Lowest level of a polyomino of 13 squares with free and hard walls

· · · A B ·
C D E F G H
I J K L M ·

In the union of these 13 unit squares, a particle has the energy ∫|∇ψ|² + ∮αψ², so that ∂ψ/∂n + αψ = 0 on the boundary. Here α = ∞ (hard, ψ = 0) along the bottom of IJKLM and the bottom of H; and α = 0 (free, or Neumann) on every other wall. Bound the lowest eigenvalue λ, in the continuum. How does λ respond to a change of one wall?

Bounds are rounded outwards (lower ones down, upper ones up). Gaps come from the printed bounds.

Along a straight run of squares, the energy per unit probability is at least the lowest level of an interval with the same length and end coefficients.

direction | runs | length | α at the ends | level ≥
along x | AB | 2 | 0, 0 | 0
along x | CDEFGH | 6 | 0, 0 | 0
along x | IJKLM | 5 | 0, 0 | 0
along y | AFL, BGM | 3 | 0, ∞ | 0.274
along y | CI, DJ, EK | 2 | 0, ∞ | 0.616
along y | H | 1 | 0, ∞ | 2.467

No square's two runs are cheaper than A's, so slicing gives λ ≥ 0.274.

From above, try a piecewise bilinear ψ with these corner values:

 ·  ·  · 18 17 17  ·
 8  9 10 14 14 10  3
 6  6  7  8  7  0  0
 0  0  0  0  0  0  ·

Summed over A to M, ∫|∇ψ|² = (76 + 190 + 40 + 60 + 168 + 256 + 624 + 376 + 216 + 256 + 340 + 340 + 196)/6 = 523 and ∫ψ² = (8968 + 7660 + 1912 + 2334 + 3504 + 4288 + 2472 + 556 + 432 + 508 + 676 + 676 + 196)/36 = 1899/2. So λ ≤ 1046/1899 ≤ 0.5509.

Hersch's method gives each shared edge its own number p, and adds p∫ψ² over that edge to the energy on one side and −p∫ψ² on the other, which changes nothing in total. Each square then separates into intervals with these Robin coefficients at their ends (α at walls), and λ is at least the lowest square's level. The table gives each interval's two coefficients and its ground state, with rounded constants and coordinates measured within the square, and adds up the exact levels, each rounded down.

square | x ends: ground state | y ends: ground state | level ≥
A | (0, 0.06): cos(0.243x) | (0.46, 0): cos(0.630(1−y)) | 0.058 + 0.397 = 0.455
B | (−0.06, 0): cosh(0.247(1−x)) | (0.63, 0): cos(0.719(1−y)) | −0.062 + 0.517 = 0.455
C | (0, −0.15): cosh(0.397x) | (0.78, 0): cos(0.783(1−y)) | −0.158 + 0.613 = 0.455
D | (0.15, −0.26): cosh(0.393x + 0.40) | (0.78, 0): cos(0.783(1−y)) | −0.155 + 0.613 = 0.458
E | (0.26, −0.37): cosh(0.463x + 0.64) | (0.87, 0): cos(0.817(1−y)) | −0.214 + 0.667 = 0.453
F | (0.37, 0.07): cos(0.636x − 0.53) | (0.95, −0.46): sin(0.213y + 0.22) | 0.404 + 0.045 = 0.449
G | (−0.07, 1.26): cos(0.881x + 0.079) | (0.78, −0.63): sinh(0.570y + 0.93) | 0.776 − 0.326 = 0.450
H | (−1.26, 0): cosh(1.42(1−x)) | (∞, 0): sin(πy/2) | −2.009 + 2.467 = 0.458
I | (0, −0.15): cosh(0.397x) | (∞, −0.78): sin(0.795y) | −0.158 + 0.631 = 0.473
J | (0.15, −0.28): cosh(0.424x + 0.37) | (∞, −0.78): sin(0.795y) | −0.180 + 0.631 = 0.451
K | (0.28, −0.16): cos(0.269x − 0.81) | (∞, −0.87): sin(0.616y) | 0.072 + 0.380 = 0.452
L | (0.16, 0.17): cos(0.567x − 0.28) | (∞, −0.95): sin(0.385y) | 0.321 + 0.148 = 0.469
M | (−0.17, 0): cosh(0.424(1−x)) | (∞, −0.78): sin(0.795y) | −0.181 + 0.631 = 0.450

Hence λ ≥ 0.449, set by F. Subdividing tightens this. Each row below uses the optimal p on its grid for the lower bound, and Rayleigh–Ritz with piecewise biquadratic functions for the upper one. Graded parts grow as 1:3:5:… from both ends.

parts per side | numbers p | functions | lower | upper | gap/upper | time
1 | 17 | 57 | 0.455 | 0.500 | 9.0% | 9 ms
2 equal | 86 | 219 | 0.463 | 0.493 | 6.1% | 20 ms
4 graded | 380 | 855 | 0.474 | 0.487 | 2.7% | 50 ms
8 graded | 1592 | 3375 | 0.4798 | 0.4848 | 1.0% | 0.2 s
16 graded | 6512 | 13407 | 0.4820 | 0.4841 | 0.43% | 0.9 s

With a single wall changed, the same two methods give these enclosures of λ, for seven of the ten walls.

wall | α | lower | upper
bottom of IJKLM | ∞ → 0 | 0.0661 | 0.0682
bottom of H | ∞ → 0 | 0.2944 | 0.2947
left of CI | 0 → ∞ | 0.5031 | 0.5065
top of CDE | 0 → ∞ | 0.689 | 0.709
right of B | 0 → ∞ | 0.6902 | 0.6919
right of M | 0 → ∞ | 0.4991 | 0.4998
top of H | 0 → ∞ | 0.5637 | 0.5736